Ising network of six spins with a mode that stretches two bonds

With Pauli matrices X, Y, Z, and no cut-off on the quanta, whose energy is the unit,
H = h + a†a + gV(a + a†), g = 0.6,
h = X₁ + X₂ + X₃ + X₄ + X₅ + X₆ + 0.5(Z₁Z₂ + Z₁Z₃ + Z₁Z₆ + Z₂Z₃ + Z₂Z₄ + Z₂Z₅ + Z₂Z₆ + Z₃Z₄ + Z₃Z₅ + Z₃Z₆ + Z₄Z₅ + Z₄Z₆ + Z₅Z₆),
V = Z₂Z₆ + Z₃Z₄.
Enclose the lowest energy E.

Bounds are rounded outwards (lower ones down, upper ones up). Gaps come from the printed numbers.

h has the lowest level −6.4977. With |A|² = A†A, dropping |a + gV|² leaves h − 0.36V² ≥ −7.314, where
V² = 2 + 2Z₂Z₃Z₄Z₆.
The bound ignores the commutators
C = [h, V] = −2i(Y₂Z₆ + Z₂Y₆ + Y₃Z₄ + Z₃Y₄),
D = [V, C] = −4(X₂ + X₃ + X₄ + X₆),
C†C = 16 + 8(X₂X₆ + X₃X₄) + 8(Y₂Y₃Z₄Z₆ + Y₂Z₃Y₄Z₆ + Z₂Y₃Z₄Y₆ + Z₂Z₃Y₄Y₆).

Eigenstates have ⟨[H, Va]⟩ = ⟨(C − V)a − gV²⟩ = 0. Adding cg times this and its adjoint turns the square into |a + g(1 − c)V − gcC|², and leaves h − g²[(1 + c²)V² − c(1 − c)D + c²C†C]. Its lowest level, a lower bound on E for any c, is at least −7.088 at c = 0.05, −6.938 at 0.1, −6.864 at 0.15, −6.874 at 0.2 and −6.978 at 0.25 (near the best of eleven values tried, 20 ms in all). For c = 0.15 the operator is
h − 0.3681V² + 0.0459D − 0.0081C†C = −0.8658 + X₁ + X₅ + 0.8164(X₂ + X₃ + X₄ + X₆) + 0.5(Z₁Z₂ + Z₁Z₃ + Z₁Z₆ + Z₂Z₃ + Z₂Z₄ + Z₂Z₅ + Z₂Z₆ + Z₃Z₄ + Z₃Z₅ + Z₃Z₆ + Z₄Z₅ + Z₄Z₆ + Z₅Z₆) − 0.0648(X₂X₆ + X₃X₄) − 0.0648(Y₂Y₃Z₄Z₆ + Y₂Z₃Y₄Z₆ + Z₂Y₃Z₄Y₆ + Z₂Z₃Y₄Y₆) − 0.7362Z₂Z₃Z₄Z₆.

The adiabatic bound works with the coordinate q = (a + a†)/2 instead. The zero-point energy of an oscillator of frequency κ gives a†a ≥ (1 − κ²)q² − (1 − κ)/2, and what is left can be minimized at each q. The lowest level of h + 1.2qV is concave in q, so it lies above its chords, and its slope is at most 2.4 in size. At q = −1.4, −1.2, …, 1.4 it is at least −7.668, −7.351, −7.071, −6.836, −6.656, −6.537, −6.484, −6.498, −6.578, −6.717, −6.909, −7.147, −7.422, −7.728, −8.06. With κ = 0.45 the worst piece is −6.047 − 1.375q + 0.7975q² − 0.275, at q ≈ 0.862, so E ≥ −6.915. A finer and wider grid gives −6.912 at κ = 0.45, and a coherent state at q = 0.45 gives E ≤ −6.557.

Ritz gives −6.668 with 1 quantum, −6.709 with 2, −6.72563 with 4 and −6.7264485 with 8. From below, E ≥ x if every 64×64 pivot Fₙ = h + n − x − (n + 1)g²VFₙ₊₁⁻¹V is positive, where a completed square shows Fₙ ≥ n/2 for large n. With that and Ritz at 19 quanta, E is in [−6.7264490, −6.7264489] (80 ms). Relative to the shift from h's level (≈ 0.229) the gaps are 257% (square), 60% (commutator) and 81% (adiabatic).

uncertified means | h | V² | D | C†C
lowest level at c = 0 | −6.43 | 2.46 | 14.69 | 24.55
at c = 0.15 | −6.43 | 2.44 | 14.53 | 25.30
Ritz state, with ⟨a†a⟩ ≈ 0.18 | −6.28 | 2.35 | 14.00 | 29.96

As g varies, with the lower bounds on the left:
g | square | commutator (c) | adiabatic (κ) | E | coherent state
0.15 | −6.545 | −6.518 (0.15) | −6.542 (0.94) | [−6.509, −6.508] | −6.498
0.3 | −6.689 | −6.579 (0.15) | −6.616 (0.82) | [−6.544, −6.543] | −6.502
0.45 | −6.940 | −6.688 (0.15) | −6.728 (0.65) | [−6.610, −6.609] | −6.512
0.6 | −7.314 | −6.864 (0.15) | −6.912 (0.45) | [−6.727, −6.726] | −6.557
0.9 | −8.520 | −7.655 (0.15) | −7.888 (0.1) | [−7.492, −7.491] | −7.413
1.2 | −10.475 | −9.714 (0.1) | −9.993 (0.05) | [−9.530, −9.529] | −9.503